Thermal magnetization of the spin-½ anisotropic XY ferromagnet in a field on the chain of linked squares at T = 6

The infinite chain of linked squares has sites A, B, C and D in each cell (x). With a bare letter meaning cell 0, the bonds of type 1 are the translates of A–B, A–C, B–D and C–D; those of type 2 are the translates of A–D(−1). Each site has Pauli matrices X, Y, Z, and H is the sum of −2 XᵢXⱼ − YᵢYⱼ over bonds of type 1, −(1/2) XᵢXⱼ − (1/4) YᵢYⱼ over bonds of type 2 and −Zᵢ over sites. Bound ⟨Z₁⟩, where spin 1 is on A, in any equilibrium state at temperature T = 6 that has all of H's symmetries.

Bounds are rounded outwards (lower ones down, upper ones up), unless marked "about". Gaps come from the printed numbers.

In equilibrium no local operator a can lower the free energy, which gives the energy–entropy balance ⟨a†[H,a]⟩/T ≥ ⟨a†a⟩ ln(⟨a†a⟩/⟨aa†⟩). The right side is convex, and so at least its tangent (1 + t)⟨a†a⟩ − c⟨aa†⟩ whenever c ≥ eᵗ.

Number the nearby sites 2 = B, 3 = C, 4 = D(−1), 5 = D. Then [H, X₁] = 2iZ₁Y₂ + 2iZ₁Y₃ + (1/2)iZ₁Y₄ − 2iY₁ and [H, Z₁] = 4iY₁X₂ − 2iX₁Y₂ + 4iY₁X₃ − 2iX₁Y₃ + iY₁X₄ − (1/2)iX₁Y₄, and so on. Symmetry, with complex conjugation, reduces the averages needed below to m₁ = ⟨Z₁⟩, m₂ = ⟨X₁X₂⟩, m₃ = ⟨Y₁Y₂⟩, m₄ = ⟨Z₁Z₂⟩, m₅ = ⟨Y₁Y₅⟩, m₆ = ⟨X₁X₅⟩, m₇ = ⟨Y₁Y₄⟩, m₈ = ⟨Y₂Y₃⟩, m₉ = ⟨Y₂Y₄⟩, m₁₀ = ⟨X₁X₄⟩, m₁₁ = ⟨X₂X₃⟩ and m₁₂ = ⟨X₂X₄⟩. Each inequality is scaled to whole numbers.

For a lower bound:
a = X₁X₂ + Y₁Y₂ + Z₁Z₂ has ⟨a†a⟩ = 3 − 2m₂ − 2m₃ − 2m₄, ⟨aa†⟩ = 3 − 2m₂ − 2m₃ − 2m₄ and ⟨a†[H,a]⟩ = 16m₂ + 8m₃ − 4m₅ − 8m₆ + m₇ − 4m₈ − m₉ + 2m₁₀ − 8m₁₁ − 2m₁₂, and with t = 0, c = 1 gives 16m₂ + 8m₃ − 4m₅ − 8m₆ + m₇ − 4m₈ − m₉ + 2m₁₀ − 8m₁₁ − 2m₁₂ ≥ 0.
a = X₁ + iY₁ has ⟨a†a⟩ = 2 − 2m₁, ⟨aa†⟩ = 2 + 2m₁ and ⟨a†[H,a]⟩ = −4 + 4m₁ + 8m₂ + 4m₃ + (1/2)m₇ + m₁₀, and with t = 1/4, c = 9/7 gives −50 + 482m₁ + 112m₂ + 56m₃ + 7m₇ + 14m₁₀ ≥ 0.
a = Z₂ + iX₁Y₂ − iY₁X₂ − Z₁ has ⟨a†a⟩ = 4 + 4m₂ + 4m₃ − 4m₄, ⟨aa†⟩ = 4 − 4m₂ − 4m₃ − 4m₄ and ⟨a†[H,a]⟩ = 24 + 40m₂ + 32m₃ − 24m₄ + 4m₅ + 8m₆ + m₇ + 4m₈ + m₉ + 2m₁₀ + 8m₁₁ + 2m₁₂, and with t = 3/2, c = 9/2 gives 72 − 128m₂ − 136m₃ − 72m₄ + 4m₅ + 8m₆ + m₇ + 4m₈ + m₉ + 2m₁₀ + 8m₁₁ + 2m₁₂ ≥ 0.
a = −iY₂ − X₁Z₂ − iY₁ − Z₁X₂ has ⟨a†a⟩ = 4 + 4m₂ + 4m₃ − 4m₄, ⟨aa†⟩ = 4 − 4m₂ + 4m₃ + 4m₄ and ⟨a†[H,a]⟩ = 16 + 32m₂ + 24m₃ − 16m₄ + 4m₅ + 8m₆ + m₇ + 4m₈ + m₉ + 2m₁₀ + 8m₁₁ + 2m₁₂, and with t = 3/2, c = 9/2 gives 64 − 136m₂ + 72m₃ + 152m₄ + 4m₅ + 8m₆ + m₇ + 4m₈ + m₉ + 2m₁₀ + 8m₁₁ + 2m₁₂ ≥ 0.
Added with weights 12, 13, 8, 4, these make 182 + 6266m₁ + 80m₂ + 24m₃ + 32m₄ + 115m₇ + 230m₁₀ ≥ 0. As no m exceeds 1 in size, m₁ ≥ −51/482, about −0.106.

For an upper bound:
a = X₁ − iY₁ has ⟨a†a⟩ = 2 + 2m₁, ⟨aa†⟩ = 2 − 2m₁ and ⟨a†[H,a]⟩ = 4 + 4m₁ + 8m₂ + 4m₃ + (1/2)m₇ + m₁₀, and with t = 1, c = 11/4 gives 26 − 106m₁ + 16m₂ + 8m₃ + m₇ + 2m₁₀ ≥ 0.
As no m exceeds 1 in size, m₁ ≤ 1/2.

Imposing this for every a on k connected sites, at 12 equally spaced t up to ±1.375, with stationarity and positive density matrices on k + 1 sites, is a semidefinite program. Gaps are relative to a 14-site cluster's uncertified 0.15.
k | shapes of k sites | unknown averages | m₁ ≥ | m₁ ≤ | gap | time
1 | 2 | 8 | −0.238 | 0.435 | 449% | 0.3 s
2 | 2 | 34 | 0.014 | 0.277 | 175% | 0.3 s
3 | 3 | 154 | 0.084 | 0.202 | 79% | 5 s

At k = 3, the range is [−0.993, 0.993] without the balance inequalities, [0.066, 0.322] with only the negative t, [0.072, 0.203] with only the positive t, and [0.079, 0.206] with four t up to ±1.125. Leaving out stationarity gives [0.059, 0.228]. At other temperatures, with the t spaced to suit, it is [0.036, 0.046] at T = 24, [0.063, 0.097] at T = 12, [0.047, 0.355] at T = 3 and [0.019, 0.419] at T = 3/2.